One electron on the bare nuclei of C₅H₅NO₂ (SMILES CC(=O)c1ncco1)

The 13 nuclei of C₅H₅NO₂ are fixed by this idealized Z-matrix, in bohr and degrees:
C1
C2 C1 2.85
O3 C2 2.35 C1 120
C4 C2 2.75 C1 115 O3 180
N5 C4 2.5 C2 126 C1 0
C6 N5 2.6 C4 104 C2 180
C7 C6 2.6 N5 110 C4 0
O8 C7 2.55 C6 108 N5 0
H9 C1 2.05 C2 110 O3 120
H10 C1 2.05 C2 110 O3 −120
H11 C1 2.05 C2 110 O3 0
H12 C6 2.05 N5 122 C4 180
H13 C7 2.05 C6 135 N5 180
One nonrelativistic electron in ℝ³ has H = −½Δ − Σ Zᵢ/rᵢ in atomic units. We enclose the deepest levels of this ion, C₅H₅NO₂⁵⁷⁺.

Bounds are rounded outwards (lower ones down, upper ones up). Percentages come from the printed numbers.

Near a nucleus Z, the other 12 attract by Φ + U₁ + U₂ + …, where the multipole Uₗ has the angular mean square (Mₗrˡ)²/(2l+1), so M₁ is the field. Its 1s level should be near e = −Z²/2 − Φ. Distances are shown rounded, but all sums use them unrounded.
C1: Φ = 6/2.85 + 8/4.51 + 6/4.72 + 7/5.45 + 6/7.98 + 6/8.78 + 8/7.17 + 3×1/2.05 + 1/9.50 + 1/10.7 ≈ 10.646, so e ≈ −28.646. The fields, 0.74 from C2, 0.39 from O3, 0.27 from C4, 0.24 from H9 and 8 more, combine to M₁ = 1.51; M₂ = 0.270 and M₃ = 0.202.
C2: Φ = 6/2.85 + 8/2.35 + 6/2.75 + 7/4.68 + 6/6.71 + 6/6.72 + 8/4.67 + 3×1/4.04 + 1/8.59 + 1/8.50 ≈ 13.664, so e ≈ −31.664. The fields, 1.4 from O3, 0.79 from C4, 0.74 from C1, 0.37 from O8 and 8 more, combine to M₁ = 0.637; M₂ = 0.753 and M₃ = 0.381.
O3: Φ = 6/4.51 + 6/2.35 + 6/4.53 + 7/6.82 + 6/8.51 + 6/7.90 + 8/5.45 + 2×1/5.84 + 1/4.73 + 1/10.5 + 1/9.35 ≈ 9.924, so e ≈ −41.924. The fields, 1.1 from C2, 0.29 from C1, 0.29 from C4, 0.27 from O8 and 8 more, combine to M₁ = 2.11; M₂ = 0.572 and M₃ = 0.203.
C4: Φ = 6/4.72 + 6/2.75 + 8/4.53 + 7/2.5 + 6/4.02 + 6/4.09 + 8/2.62 + 2×1/5.23 + 1/6.46 + 1/5.98 + 1/6.02 ≈ 14.901, so e ≈ −32.901. The fields, 1.2 from O8, 1.1 from N5, 0.79 from C2, 0.39 from O3 and 8 more, combine to M₁ = 0.560; M₂ = 0.777 and M₃ = 0.340.
N5: Φ = 6/5.45 + 6/4.68 + 8/6.82 + 6/2.5 + 6/2.6 + 6/4.26 + 8/4.28 + 2×1/5.37 + 1/7.48 + 1/4.08 + 1/6.29 ≈ 12.452, so e ≈ −36.952. The fields, 0.96 from C4, 0.89 from C6, 0.44 from O8, 0.33 from C7 and 8 more, combine to M₁ = 2.02; M₂ = 0.545 and M₃ = 0.231.
C6: Φ = 6/7.98 + 6/6.71 + 8/8.51 + 6/4.02 + 7/2.6 + 6/2.6 + 8/4.17 + 2×1/7.88 + 1/9.97 + 1/2.05 + 1/4.30 ≈ 12.072, so e ≈ −30.072. The fields, 1.0 from N5, 0.89 from C7, 0.46 from O8, 0.37 from C4 and 8 more, combine to M₁ = 2.00; M₂ = 0.563 and M₃ = 0.261.
C7: Φ = 6/8.78 + 6/6.72 + 8/7.90 + 6/4.09 + 7/4.26 + 6/2.6 + 8/2.55 + 2×1/8.996 + 1/10.6 + 1/4.19 + 1/2.05 ≈ 12.187, so e ≈ −30.187. The fields, 1.2 from O8, 0.89 from C6, 0.39 from N5, 0.36 from C4 and 8 more, combine to M₁ = 2.10; M₂ = 0.599 and M₃ = 0.288.
O8: Φ = 6/7.17 + 6/4.67 + 8/5.45 + 6/2.62 + 7/4.28 + 6/4.17 + 6/2.55 + 2×1/7.72 + 1/8.69 + 1/6.16 + 1/3.93 ≈ 12.102, so e ≈ −44.102. The fields, 0.92 from C7, 0.87 from C4, 0.38 from N5, 0.35 from C6 and 8 more, combine to M₁ = 1.93; M₂ = 0.529 and M₃ = 0.218.

Cutting space into disjoint balls and their exterior, with Neumann conditions, lowers every level. For a nucleus alone in a ball of radius d, the slopes of hydrogen's regular s and p solutions at Zd give floors, in units of Z²: O (d = 0.7) has its first two levels above −0.503×64 and −0.181×64; N (d = 0.8) has its first two levels above −0.503×49 and −0.181×49; C (d = 0.8) has its first two levels above −0.509×36 and −0.193×36; H (d = 0.6) has no level under −2.557. In C4's ball the others attract by at most Σ Z/(distance − 0.8) ≈ 6/3.92 + 6/1.95 + 8/3.73 + 7/1.7 + 6/3.22 + 6/3.29 + 8/1.82 + 2×1/4.43 + 1/5.66 + 1/5.18 + 1/5.22, which rounds up to 20.0. The exterior's potential is harmonic, so it is lowest on some ball's surface. For each ball, here are that attraction, the floors under its first two levels, and the floor under the potential on its surface.
ball | others | first | second | surface
C1 | 13.6 | −32.0 | −20.6 | −21.1
C2 | 18.3 | −36.7 | −25.3 | −25.8
O3 | 12.1 | −44.3 | −23.7 | −23.6
C4 | 20.0 | −38.4 | −27.0 | −27.5
N5 | 16.2 | −40.9 | −25.1 | −25.0
C6 | 15.9 | −34.3 | −22.9 | −23.4
C7 | 16.1 | −34.5 | −23.1 | −23.6
O8 | 15.1 | −47.3 | −26.7 | −26.6
H9 (the worst H) | 13.8 | −16.4 | – | −15.5
So at most 8 levels lie under ρ = −27.5, set by C4's surface, and the ground energy is at least −47.3, against −1682 for the united atom.

With that count, Temple's lower bound lies about σ²/(−27.5 − e) under the energy of a trial function with variance σ². A plain 1s has σ² ≈ M₁²/Z² + 9M₂²/2Z⁴ + 45M₃²/Z⁶. The factor 1 + Σ Uₗ(1/(lZ²) + r/((l+1)Z)), over l ≤ L, cancels those multipoles and gains about 9M₁²/4Z⁴ + 15M₂²/2Z⁶ + 525M₃²/8Z⁸.
C1: σ² ≈ 1.51²/36 + 0.270²/288 + 0.202²/1037 ≈ 0.064, and with every remainder bounded it is at most 0.065, costing 0.065/1.15 = 0.057. Polarizing gains 0.0040 + 1.2×10⁻⁵ + 1.6×10⁻⁶, and leaves σ² ≤ 0.00070, 0.00021, 0.00016 for L = 1, 2, 3.
C2: σ² ≈ 0.637²/36 + 0.753²/288 + 0.381²/1037 ≈ 0.013, and with every remainder bounded it is at most 0.014, costing 0.014/4.16 = 0.0034. Polarizing gains 0.00070 + 9.1×10⁻⁵ + 5.7×10⁻⁶, and leaves σ² ≤ 0.0023, 0.00020, 2.7×10⁻⁵ for L = 1, 2, 3.
O3: σ² ≈ 2.11²/64 + 0.572²/910 + 0.203²/5825 ≈ 0.070, and with every remainder bounded it is at most 0.070, costing 0.070/14.4 = 0.0049. Polarizing gains 0.0024 + 9.4×10⁻⁶ + 1.6×10⁻⁷, and leaves σ² ≤ 0.00058, 5.9×10⁻⁵, 4.8×10⁻⁵ for L = 1, 2, 3.
C4: σ² ≈ 0.560²/36 + 0.777²/288 + 0.340²/1037 ≈ 0.011, and with every remainder bounded it is at most 0.012, costing 0.012/5.40 = 0.0022. Polarizing gains 0.00054 + 9.7×10⁻⁵ + 4.5×10⁻⁶, and leaves σ² ≤ 0.0024, 0.00015, 2.1×10⁻⁵ for L = 1, 2, 3.
N5: σ² ≈ 2.02²/49 + 0.545²/534 + 0.231²/2614 ≈ 0.084, and with every remainder bounded it is at most 0.085, costing 0.085/9.45 = 0.0090. Polarizing gains 0.0038 + 1.9×10⁻⁵ + 6.1×10⁻⁷, and leaves σ² ≤ 0.00083, 0.00015, 0.00012 for L = 1, 2, 3.
C6: σ² ≈ 2.00²/36 + 0.563²/288 + 0.261²/1037 ≈ 0.11, and with every remainder bounded it is at most 0.12, costing 0.12/2.57 = 0.047. Polarizing gains 0.0069 + 5.1×10⁻⁵ + 2.7×10⁻⁶, and leaves σ² ≤ 0.0021, 0.00050, 0.00042 for L = 1, 2, 3.
C7: σ² ≈ 2.10²/36 + 0.599²/288 + 0.288²/1037 ≈ 0.12, and with every remainder bounded it is at most 0.13, costing 0.13/2.69 = 0.048. Polarizing gains 0.0077 + 5.8×10⁻⁵ + 3.2×10⁻⁶, and leaves σ² ≤ 0.0025, 0.00061, 0.00051 for L = 1, 2, 3.
O8: σ² ≈ 1.93²/64 + 0.529²/910 + 0.218²/5825 ≈ 0.059, and with every remainder bounded it is at most 0.059, costing 0.059/16.6 = 0.0036. Polarizing gains 0.0020 + 8.0×10⁻⁶ + 1.9×10⁻⁷, and leaves σ² ≤ 0.00039, 4.3×10⁻⁵, 3.2×10⁻⁵ for L = 1, 2, 3.

Lehmann's method treats the 8 functions together: if (H−λ)(H−ρ) is negative on the span of m of them, m levels lie between λ and ρ. Terms between sites are bounded by Cauchy–Schwarz. This and Ritz's upper bounds take 1.4 s of interval arithmetic. The table has each level's enclosure without polarization, its widths before rounding as L grows, and the best enclosure.
level | near | L=0 | widths at L=1, 2, 3 | best | width/Φ
1 | O8 | [−44.1053, −44.1016] | 2×10⁻⁵, 2×10⁻⁶, 2×10⁻⁶ | [−44.103742, −44.103739] | 2×10⁻⁵%
2 | O3 | [−41.9289, −41.9240] | 4×10⁻⁵, 4×10⁻⁶, 3×10⁻⁶ | [−41.926489, −41.926485] | 4×10⁻⁵%
3 | N5 | [−36.9609, −36.9519] | 9×10⁻⁵, 1×10⁻⁵, 1×10⁻⁵ | [−36.95582, −36.95580] | 0.0002%
4 | C4 | [−32.9034, −32.9013] | 0.0004, 3×10⁻⁵, 5×10⁻⁶ | [−32.901971, −32.901965] | 4×10⁻⁵%
5 | C2 | [−31.6678, −31.6644] | 0.0005, 5×10⁻⁵, 7×10⁻⁶ | [−31.665260, −31.665252] | 6×10⁻⁵%
6 | C7 | [−30.234, −30.187] | 0.0009, 0.0002, 0.0002 | [−30.1950, −30.1947] | 0.002%
7 | C6 | [−30.117, −30.072] | 0.0008, 0.0002, 0.0002 | [−30.0795, −30.0792] | 0.002%
8 | C1 | [−28.703, −28.645] | 0.0006, 0.0002, 0.0001 | [−28.6500, −28.6498] | 0.002%

The O levels spread over at least 2.17, from O8 up to O3. The C levels spread over at least 4.25, from C4 up to C1. To more digits C7's e is in [−30.1870317, −30.1870316], so level 6 lies between 0.00766 and 0.00797 below it. The balls' −47.3 was 7.2% too low.